Weighted clusters for the spin-1/2 XXZ model on a four-coordinated tetragonal net, J = (1, 0.5, 0.4), Δ = −0.5

Spins 1/2 sit on an infinite four-coordinated tetragonal net. Its 3D cell has eight sites (A1 to A8), and A8(1,0,1) is A8 shifted by (1,0,1) cells. Each cell's 16 bonds form three symmetry classes:
class 1, J₁ = 1: A1–A6, A2–A8(1,0,1), A3–A4, A5–A7(−1,0,−1) (making dimers)
class 2, J₂ = 0.5: A1–A2, A1–A7, A2–A3, A3–A7, A4–A5, A4–A8, A5–A6, A6–A8 (making squares)
class 3, J₃ = 0.4: A1–A4(0,0,1), A2–A5(0,−1,0), A3–A6(1,0,0), A7–A8(1,1,1) (making dimers)
H = Σ J (SˣᵢSˣⱼ + SʸᵢSʸⱼ + Δ SᶻᵢSᶻⱼ) counts each bond once, with Δ = −0.5 and ħ = 1. Bound the ground-state energy per site, e.

Bounds are rounded outwards (lower ones down, upper ones up), and a tiny safety margin can shift even round values. Gaps and percentages come from the printed numbers.

Let t₁, t₂, t₃ be the means of ⟨SˣSˣ + SʸSʸ⟩ over each class and z₁, z₂, z₃ those of ⟨SᶻSᶻ⟩ over each class. Then e = 0.5 t₁ + 0.5 t₂ + 0.2 t₃ − 0.25 z₁ − 0.25 z₂ − 0.1 z₃. One bond splits by its total Sᶻ, with levels −0.375, 0.625, −0.125 in class 1; −0.1875, 0.3125, −0.0625 in class 2; −0.15, 0.25, −0.05 in class 3. Term by term, e ≥ −(1/2) × 0.375 − 0.1875 − (1/2) × 0.15 = −0.4500.

Any state bounds e from above. These repeat a unit along the given cell vectors, perhaps with commuting or disjoint gates on top, so that interval arithmetic can evaluate them on the infinite lattice.
optimized unit | repeated by | e ≤
eight unentangled spins | (1,0,0) (0,1,0) (0,0,1) | −0.3 + 10⁻⁶
eight spins with 16 commuting gates exp(−iθSᶻSᶻ), one a bond, in local axes | (1,0,0) (0,1,0) (0,0,1) | −0.3081
one 16-site cluster | (1,1,2) (1,0,0) (0,1,0) | −0.3079
one 16-site cluster joined by two 4-site, two 3-site and one 2-site gate | (1,1,2) (1,0,0) (0,1,0) | −0.3088

For Anderson's cluster bound, spread one cell's total couplings, 4 for t₁, 4 for t₂, 1.6 for t₃, −2 for z₁, −2 for z₂ and −0.8 for z₃, over the matching terms in a cluster, to make an operator W. Averaged over its symmetry copies, ⟨W⟩ = 8e in the ground state, so e ≥ λ/8 for its lowest eigenvalue λ. The weights can be tuned, and other terms added with weights that cancel over equivalent places, since neither changes that average. These are five of 38 clusters tried with tuned weights, each the best trade-off of bound and simplicity in its size range, except IV, picked as a weaker contrast:
I, A1 with its four neighbours and two further sites: A1, A6, A4(0,0,1), A2, A7, A5(1,0,1), A8(1,0,1)
II, A1 with its four neighbours and four further sites: A1, A6, A4(0,0,1), A2, A7, A3, A3(0,0,1), A5(1,0,1), A8(1,0,1)
III, a class-2 square with its eight neighbours: A1, A2, A3, A7, A4, A6, A5(1,0,1), A8(1,0,1), A4(0,0,1), A5(0,−1,0), A6(1,0,0), A8(1,1,1)
IV, a hexagon with four of its ten neighbours and two further sites: A1, A2, A3, A4, A5, A6, A7, A8, A2(0,1,0), A5(0,−1,0), A7(−1,−1,−1), A8(1,1,1)
V, A1 with its four neighbours and nine further sites: A1, A6, A4(0,0,1), A2, A7, A3, A3(0,0,1), A3(−1,0,0), A5, A8, A5(1,0,1), A8(1,0,1), A5(0,0,1), A8(0,0,1)

The table has certified lower bounds on e, with the number of free weights in brackets. The gap is from a row's best bound to the best trial state's energy, relative to that energy's magnitude, 0.3088.
cluster | sites | bonds by class | equal weights | tuned weights | added pair terms | added four-site terms | gap | seconds
I | 7 | 3+2+1 | −0.3297 | −0.3273 (2) | −0.3263 (6) | −0.3263 (9) | 5.7% | 0.2
II | 9 | 4+4+1 | −0.3263 | −0.3232 (6) | −0.3220 (22) | not run | 4.3% | 0.5
III | 12 | 4+4+4 | −0.3206 | none free | −0.3206 (2) | not run | 3.8% | 0.5
IV | 12 | 4+8+4 | −0.3289 | −0.3262 (2) | −0.3252 (4) | not run | 5.3% | 0.9
V | 14 | 4+8+2 | −0.3264 | −0.3188 (12) | −0.3170 (58) | not run | 2.7% | 31
On V, tuned weights close 43% of the gap from −0.3264 and added pair terms 10%. The 9 sites of II beat the 12 of IV by 0.0032.

Number the sites of III from 1 to 12. Equal weights put 1 for t₁ on 1–6, 2–8, 3–5, 4–7; 1 for t₂ on 1–2, 1–4, 2–3, 3–4; 0.4 for t₃ on 1–9, 2–10, 3–11, 4–12; −0.5 for z₁ on 1–6, 2–8, 3–5, 4–7; −0.5 for z₂ on 1–2, 1–4, 2–3, 3–4; −0.2 for z₃ on 1–9, 2–10, 3–11, 4–12. For total Sᶻ = 0, 1, 2, 3, 4, W's lowest levels are −2.5642, −2.5418, −2.4698, −2.3314, −2.0992, and no other sector goes below the least of them. Interval Cholesky factorization proves W ≥ −2.5643, so e ≥ −0.3206.

The best lower bound is the table's entry for V with added pair terms, whose certificate isn't printed. So −0.3170 ≤ e ≤ −0.3088, which is 0.0088 to 0.0170 below the unentangled state's −0.3. Quantum Monte Carlo on 1728 sites at temperature 1/40 gives an uncertified −0.3104 ± 0.0001, 80% of the way from the lower bound to the upper.
uncertified mean | optimum of cluster V | best trial state | difference × coefficient in e
t₁ | −0.3031 | −0.2940 | 0.0046
t₂ | −0.2700 | −0.2599 | 0.0051
t₃ | −0.2651 | −0.2441 | 0.0042
z₁ | −0.0546 | −0.0462 | −0.0021
z₂ | −0.0267 | −0.0182 | −0.0021
z₃ | −0.0227 | −0.0077 | −0.0015
The last column adds up to 0.0082, which is cluster V's gap.

Reusing cluster III, without added terms, at other values of Δ gives these bounds, beside some of its uncertified means:
Δ | e ≥ | z₁ | z₂ | z₃
−1.1 | −0.3301 | 0.25 | 0.25 | 0.25
−0.9 | −0.3031 | −0.03 | −0.02 | −0.02
−0.7 | −0.3108 | −0.05 | −0.03 | −0.03
−0.3 | −0.3323 | −0.08 | −0.03 | −0.03
−0.1 | −0.3460 | −0.10 | −0.04 | −0.03
0.3 | −0.3794 | −0.13 | −0.05 | −0.04
Used as a trial state at another Δ, the original ground state has energy e + (0.5 z₁ + 0.5 z₂ + 0.2 z₃)(Δ + 0.5), which can't be below that row's bound. Since e ≤ −0.3088, Δ = 0.3 gives 0.5 z₁ + 0.5 z₂ + 0.2 z₃ ≥ (−0.3794 + 0.3088)/0.8 ≥ −0.089 and Δ = −0.9 gives 0.5 z₁ + 0.5 z₂ + 0.2 z₃ ≤ (−0.3031 + 0.3088)/(−0.4) ≤ −0.014.